Two electrons on a ring with two barriers

Two electrons (ħ = m = 1) move in the continuum on a ring of circumference 8, with −4 ≤ x ≤ 4, in the potential v(x) = 0.2χ[−2.5, −1.5] + 2χ[1.75, 2.25], where χ is 1 on its interval and 0 elsewhere. They have the softened Coulomb repulsion w(r) = 0.5/√(r² + 0.0625) along the chord r = (8/π)|sin(πΔx/8)|. E is the lowest singlet without flux. What does a flux Φ of half a quantum do?

Bounds, including those on w and one-electron levels, are rounded outwards (lower ones down, upper ones up). Tabulated gaps come from the printed numbers.

The lowest one-electron levels are:
Φ | orbital | free wavenumber | energy to first order in v | certified at least
0 | 1 | 0 | 0 + 0.150 | 0.089
0 | 2, 3 | ±(1/4)π | 0.308 + 0.150 ± 0.144 | 0.313, 0.543
0 | 4, 5 | ±(1/2)π | 1.234 + 0.150 ± 0.128 | 1.254, 1.509
½ | 1, 2 | ±(1/8)π | 0.077 + 0.150 ± 0.100 | 0.122, 0.218
Dropping w gives E ≥ 2 × 0.089 = 0.178, and w ≥ w(8/π) ≥ 0.195 raises that to 0.373.

A preliminary trial state gives E ≤ 0.54. Bazley's inequality w ≥ P[P(w + c)⁻¹P]⁻¹P − c holds for any projection P and shift c > 0. If P keeps the orbital products with energy under the cutoff 0.54 + c, all others stay at or above 0.54, and a finite matrix gives the bound. For the orbitals (1,1) alone, ⟨w⟩ ≈ 0.495 would become 1/2.6561 − 0.05 ≈ 0.326 at c = 0.05. The cutoff 0.59 keeps (1,1) and (1,2), where 1/(w + 0.05) ≈ [[2.656, 0], [0, 1.874]]. From unrounded entries and orbital energies, H becomes [[0.5057, 0], [0, 0.8870]], which gives 0.505. The best trial state's main configurations in the first eight orbitals have these uncertified weights.
orbitals | energy | in that matrix's lowest state | in the best trial state
(1,1) | 2 × 0.089 = 0.178 | 1.0000 | 0.8489
(2,2) | 2 × 0.313 = 0.626 | left out | 0.1167
(1,3) | 0.089 + 0.543 = 0.632 | left out | 0.0186
(3,3) | 2 × 0.543 = 1.086 | left out | 0.0144
(4,4) | 2 × 1.254 = 2.508 | left out | 0.0005
(2,4) | 0.313 + 1.254 = 1.567 | left out | 0.0004
(5,5) | 2 × 1.509 = 3.018 | left out | 0.0003
all others | – | under 0.0005 | 0.0002

Rayleigh–Ritz gives upper bounds, and gaps are relative to w's effect, 0.360.
c | cutoff | states | lower | upper | gap | time
0.05 | 0.59 | 2 | 0.50 | 0.68 | 50% | 30 ms
1 | 1.54 | 7 | 0.5342 | 0.5423 | 2.3% | 30 ms
3 | 3.54 | 20 | 0.5374 | 0.5393 | 0.53% | 30 ms
10 | 10.54 | 55 | 0.53833 | 0.53856 | 0.064% | 40 ms
30 | 30.54 | 159 | 0.538428 | 0.538470 | 0.012% | 60 ms
So 0.538428 ≤ E ≤ 0.538470. Even without w, the enclosures of the orbital energies would leave a gap of 1.7×10⁻⁵. The trial state has ⟨w⟩ ≈ 0.282 and largest natural occupations 1.731, 0.234, 0.033, 0.001.

The same method encloses the other states.
state | bound without w | main orbitals and weight | lower | upper | minus E
lowest triplet at Φ = 0 | 0.402 | (1,2), over 99% | 0.638375 | 0.638389 | [0.099905, 0.099961]
lowest singlet at Φ = ½ | 0.244 | (1,1), 68% | 0.605733 | 0.605762 | [0.067263, 0.067334]
lowest triplet at Φ = ½ | 0.340 | (1,2), over 99% | 0.579688 | 0.579713 | [0.041218, 0.041285]
The flux raises the ground state by between 0.041218 and 0.041285. The ground state is a singlet at Φ = 0 and a triplet at Φ = ½.

Other repulsions give:
w | ground state at Φ = 0 | at Φ = ½ | shift
0.05/√(r² + 0.0625) | singlet [0.22662, 0.22665] | singlet [0.29689, 0.29691] | [0.07024, 0.07029]
0.125/√(r² + 0.0625) | singlet [0.29101, 0.29105] | singlet [0.36452, 0.36454] | [0.07347, 0.07353]
0.25/√(r² + 0.0625) | singlet [0.38416, 0.38421] | singlet [0.45742, 0.45745] | [0.07321, 0.07329]
0.75/√(r² + 0.0625) | singlet [0.67189, 0.67194] | triplet [0.69615, 0.69618] | [0.02421, 0.02429]